Consistent marginals for the spin-(½, 1) XX chain with a staggered field along z

Each cell n ∈ ℤ has spins aₙ and bₙ of lengths ½ and 1 (ħ = 1), and

H = Σₙ [−(aˣₙbˣₙ + aʸₙbʸₙ) − (bˣₙaˣₙ₊₁ + bʸₙaʸₙ₊₁) + 0.5 aᶻₙ − 0.5 bᶻₙ].

Bound the ground-state energy per cell, e, by requiring a cluster's density matrix to look translation invariant.

Gaps and percentages come from the printed, rounded numbers, unless stated otherwise.

On the consecutive sites b₁, a₂, b₂, a₃, b₃, a₄, b₄ (written b₁…b₄), sharing each term equally among its copies gives

K = −(1/3) (aˣ₂bˣ₂ + aʸ₂bʸ₂ + aˣ₃bˣ₃ + aʸ₃bʸ₃ + aˣ₄bˣ₄ + aʸ₄bʸ₄ + bˣ₁aˣ₂ + bʸ₁aʸ₂ + bˣ₂aˣ₃ + bʸ₂aʸ₃ + bˣ₃aˣ₄ + bʸ₃aʸ₄) + (1/6) (aᶻ₂ + aᶻ₃ + aᶻ₄) − (1/8) (bᶻ₁ + bᶻ₂ + bᶻ₃ + bᶻ₄),

whose translates add up to H. The lowest sectors of K begin at −1.321 for total Sᶻ = ½ (131 states), −1.395 for 3/2 (101) and −1.41231 for 5/2 (59). So e ≥ −1.4124 (bounds are verified and rounded outwards). Averaged over translations, the true state has the same reduced density matrix (marginal) on b₁…b₃ and b₂…b₄, and minimizing ⟨K⟩ under that condition raises the bound to −1.3840. To see what matters, each row below requires one more operator to have the same mean on all its copies in the cluster. Each was picked for its gain and simplicity, from up to 13 tried at that step.

operator | copies' means in the previous optimal density matrix | e ≥ | part of the full gain so far | lost if only this row is dropped (from unrounded values)
bᶻₙ | 0.84, 0.69, 0.69, 0.84 | −1.3974 | 53% | 92%
aˣₙbˣₙ + aʸₙbʸₙ | 0.40, 0.45, 0.54 | −1.3903 | 78% | 9%
bˣₙaˣₙ₊₁ + bʸₙaʸₙ₊₁ | 0.510, 0.449, 0.471 | −1.3872 | 89% | 8%
aᶻₙ | −0.202, −0.184, −0.202 | −1.3866 | 91% | 5%
aˣₙbᶻₙaᶻₙ₊₁bˣₙ₊₁ + aʸₙbᶻₙaᶻₙ₊₁bʸₙ₊₁ | −0.040, −0.031 | −1.3863 | 92% | 2%
bˣₙ(bᶻₙ₊₁)²aˣₙ₊₂ + bʸₙ(bᶻₙ₊₁)²aʸₙ₊₂ | 0.107, 0.129 | −1.3858 | 94% | 2%

The multipliers of these conditions add terms that cancel between translates. Rounded, they give the certificate

K′ = −0.24 (aˣ₂bˣ₂ + aʸ₂bʸ₂) − 0.64 (aˣ₃bˣ₃ + aʸ₃bʸ₃) − 0.12 (aˣ₄bˣ₄ + aʸ₄bʸ₄) − 0.12 (bˣ₁aˣ₂ + bʸ₁aʸ₂) − 0.64 (bˣ₂aˣ₃ + bʸ₂aʸ₃) − 0.24 (bˣ₃aˣ₄ + bʸ₃aʸ₄) + 0.08 aᶻ₂ + 0.38 aᶻ₃ + 0.04 aᶻ₄ − 0.02 bᶻ₁ − 0.22 bᶻ₂ − 0.24 bᶻ₃ − 0.02 bᶻ₄ − 0.1 (aˣ₂bᶻ₂aᶻ₃bˣ₃ + aʸ₂bᶻ₂aᶻ₃bʸ₃) + 0.1 (aˣ₃bᶻ₃aᶻ₄bˣ₄ + aʸ₃bᶻ₃aᶻ₄bʸ₄) − 0.04 [bˣ₁(bᶻ₂)²aˣ₃ + bʸ₁(bᶻ₂)²aʸ₃] + 0.04 [bˣ₂(bᶻ₃)²aˣ₄ + bʸ₂(bᶻ₃)²aʸ₄].

The lowest sectors of K′ begin at −1.369 for total Sᶻ = ½, −1.3861 for 3/2 and −1.3859 for 5/2. So e ≥ −1.3861. The last row's −1.3858 uses the multipliers before rounding, and the full −1.3840 uses all the conditions, in separate certificates.

Matrix-product states of bond dimension χ give e ≤ −1.368 (χ = 2), −1.3778 (χ = 4) and −1.3786 (χ = 8 to 32). The best product state found has −1.1524, so the correlation energy is about 0.2262. The table's three lower bounds impose no condition, equal means for the terms of H, and equal marginals. The gap from the third to −1.3786 is given relative to the correlation energy.

best cluster tried of each length | states | no condition | terms of H | marginals | gap | time
b₁a₂b₂ | 18 | −1.44301 | −1.44301 | −1.44301 | 28% | 0.04 s
a₁…b₂ | 36 | −1.521 | −1.431 | −1.431 | 23% | 0.07 s
b₁…b₃ | 108 | −1.424 | −1.396 | −1.396 | 7.7% | 0.1 s
a₁…b₃ | 216 | −1.462 | −1.395 | −1.394 | 6.8% | 0.2 s
b₁…b₄ | 648 | −1.4124 | −1.3866 | −1.3840 | 2.4% | 2 s

Hence −1.3840 ≤ e ≤ −1.3786. The lower bound comes from the marginals on b₁…b₄, by a separate certificate that is not printed. On b₁…b₄, operators outside H close 33% of the gap left at −1.3866.

uncertified mean | optimum on 7 spins | trial state
aˣₙbˣₙ + aʸₙbʸₙ | 0.469 | 0.461
bˣₙaˣₙ₊₁ + bʸₙaʸₙ₊₁ | 0.469 | 0.461
aᶻₙ | −0.196 | −0.206
bᶻₙ | 0.696 | 0.706
aˣₙbᶻₙaᶻₙ₊₁bˣₙ₊₁ + aʸₙbᶻₙaᶻₙ₊₁bʸₙ₊₁ | −0.031 | −0.021
bˣₙ(bᶻₙ₊₁)²aˣₙ₊₂ + bʸₙ(bᶻₙ₊₁)²aʸₙ₊₂ | 0.113 | 0.073

The optimum has entropy 0.89 bits on b₁…b₄ but 1.25 on b₁…b₃, a drop that no translation-invariant state can have.

With coefficient g on O = −aᶻₙ + bᶻₙ, equal marginals within a₁…b₃ and freshly optimized trial states with χ ≤ 16 give:

g | e ≥ | e ≤ | product state | gap | ⟨O⟩ at the optimum | in the trial state
−0.25 | −1.237 | −1.209 | −1.039 | 16% | 0.351 | 0.423
−0.5 | −1.394 | −1.3786 | −1.1524 | 6.8% | 0.875 | 0.912
−0.75 | −1.6373 | −1.6296 | −1.3350 | 2.6% | 1.063 | 1.085
−1 | −1.9201 | −1.9163 | −1.5811 | 1.1% | 1.190 | 1.201
−1.5 | −2.55427 | −2.55329 | −2.25000 | 0.32% | 1.328 | 1.331